Heat-bath dynamics of a solid-on-solid interface between two walls

Each site of an infinite chain has a height from 0 to 3. There may be no step of size 2 and no step of size 3. A configuration's weight has a factor 2 for each step of size 1 and 4 for each site of height 0. At rate 1 each site is redrawn given all the others. Bound the generator's gap Δ in equilibrium.

All bounds are rounded outwards (lower ones down, upper ones up). The percentage width comes from the printed bounds.

Minus the generator is H = Σhᵢ, with projectors hᵢ = 1 − (conditional average over site i). In each context, with a dot for that site, the odds of 0:1:2:3 are
1:1:0:0 in 0·0
4:1:0:0 in 0·1 1·0
16:1:4:0 in 1·1
0:1:1:0 in 1·2 2·1
0:4:1:4 in 2·2
0:0:1:1 in 2·3 3·2
0:0:4:1 in 3·3
Elsewhere its value is forced.
The moves connect all fillings of 3 or more sites, so only constants are invariant.

H² is H plus anticommutators, and only nearby ones can be negative. They obey {hᵢ,hⱼ} ≥ −c(hᵢ + hⱼ), with c the largest canonical correlation below 1 between the two sites, given the rest. The leading cases, one for each nonzero value:
context | joint weights | c²
0··0 | [[4,4,0,0], [4,1,0,0], [0,0,0,0], [0,0,0,0]] | 12²/(8·5·8·5) = 9/100
0··1 | [[16,4,0,0], [16,1,4,0], [0,0,0,0], [0,0,0,0]] | 74/525
0··2 | [[0,4,0,0], [0,1,1,0], [0,0,0,0], [0,0,0,0]] | 4²/(4·2·5·1) = 2/5
1··1 | [[64,16,0,0], [16,1,4,0], [0,4,4,0], [0,0,0,0]] | 44100x² − 17089x + 784 = 0, x = 0.334
1··2 | [[0,16,0,0], [0,1,1,0], [0,4,1,4], [0,0,0,0]] | 756x² − 469x + 64 = 0, x = 0.418
1··3 | [[0,0,0,0], [0,0,1,0], [0,0,1,1], [0,0,0,0]] | 1²/(1·2·2·1) = 1/4
2··3 | [[0,0,0,0], [0,0,4,0], [0,0,1,1], [0,0,4,1]] | 37/180
So c ≤ 0.647: H² ≥ (1 − 2c)H has coefficient −0.294 and fails.

The transfer matrix on 0, 1, 2, 3 is [[4,2,0,0], [8,1,2,0], [0,2,1,2], [0,0,2,1]]. From x⁴ − 7x³ − 9x² + 59x + 20 = 0 its top eigenvalue is 7.029, with left vector (1, 0.3786, 0.1411, 0.04682) and right (1, 1.514, 0.5645, 0.1873). Unrounded, these give P(00) = 0.342, P(01) = 0.259, P(10) = 0.259, P(11) = 0.0491, P(12) = 0.0366, P(21) = 0.0366, P(22) = 0.00682, P(23) = 0.00453, P(32) = 0.00453, P(33) = 0.000751, which add up to 1 before rounding.

Upper bounds. A test function Σₓe^(ikx)uₓ gives Δ ≤ f/S, its Dirichlet form over its variance, per site. Below, [w] is 1 where the string w occurs and 0 elsewhere. For u = [1] − [2] at k = π, f sums probability × rate × |change|² over one direction of each move that contributes: 0(1→0)0 0.195 × 1/2 × 1; 0(1→0)1 0.0369 × 4/5 × 1; 1(1→0)0 0.0369 × 4/5 × 1; 1(1→0)1 0.00698 × 16/21 × 1; 1(2→0)1 0.0279 × 16/21 × 1; 1(2→1)1 0.0279 × 1/21 × 4; 1(2→1)2 0.00521 × 1/2 × 4; 2(2→1)1 0.00521 × 1/2 × 4; 2(2→1)2 0.000970 × 4/9 × 4; 2(3→1)2 0.00388 × 4/9 × 1; 2(3→2)2 0.00388 × 1/9 × 1; 2(3→2)3 0.000644 × 1/2 × 1; 3(3→2)2 0.000644 × 1/2 × 1; 3(3→2)3 0.000107 × 4/5 × 1. S is the Fourier sum of the covariances at all distances, and both come from unrounded values. The best few distinct bounds from each length of string, with k the best multiple of π/2 or π/3 for each u:
u | mean | covariance at distance 0, 1, … | k | S | f | Δ ≤
height | 0.457 | 0.376, 0.0752, 0.0557 | 0 | 0.704 | 0.262 | 0.373
[1] | 0.345 | 0.226, −0.0699, 0.0276 | π | 0.4570 | 0.1705 | 0.374
[3] | 0.00528 | 0.00525, 0.000723, 0.000506 | 0 | 0.008367 | 0.002886 | 0.345
[1] − [2] | 0.297 | 0.305, −0.106, 0.0463 | π | 0.665 | 0.214 | 0.322
[01] | 0.259 | 0.192, −0.0672, 0.0167 | π | 0.384 | 0.242 | 0.631
[23] | 0.00453 | 0.00451, −0.0000205, 0.000346 | 0 | 0.005518 | 0.002242 | 0.407
Optimizing u on 2, 3, 4, 5 sites (6, 16, 42, 110 parameters, 0.05 s) gives Δ ≤ 0.202, 0.172, 0.164, 0.161 at k = 0.

Lower bounds. Let εₘ be the least nonzero level of m consecutive terms with the worst fixed boundary. Terms more than 1 apart commute, so their products are ≥ 0, and ‖h‖ ≤ 1. Squaring the block and adding its translates, as Knabe did, then gives Δ ≥ (mεₘ − 1)/(m − 1), which no length below makes positive. Gosset and Mozgunov's weights j(m + 1 − j) on the terms give (28/27)(ε₆ − 3/28) at m = 6. A semidefinite program also finds a γ for which H² − γH splits into positive m-term pieces and positive distant products, so Δ ≥ γ.
m | largest matrix | εₘ ≥ | that boundary | Gosset–Mozgunov | unknowns in the program | γ | seconds
2 | 7 | 0.3537 | 1…2 | none | 14 | fails (≈ −0.27) | 0.02
3 | 18 | 0.1790 | 1…2 | none | 136 | fails (≈ −0.11) | 0.05
4 | 46 | 0.1179 | 2…2 | none | 1038 | 0.0558 | 0.5
5 | 119 | 0.1127 | 2…3 | none | 7392 | 0.108 | 40
6 | 309 | 0.1091 | 2…2 | 0.00202 | – | not run | 0.3

So 0.108 ≤ Δ ≤ 0.161, a width of 33% of the upper bound.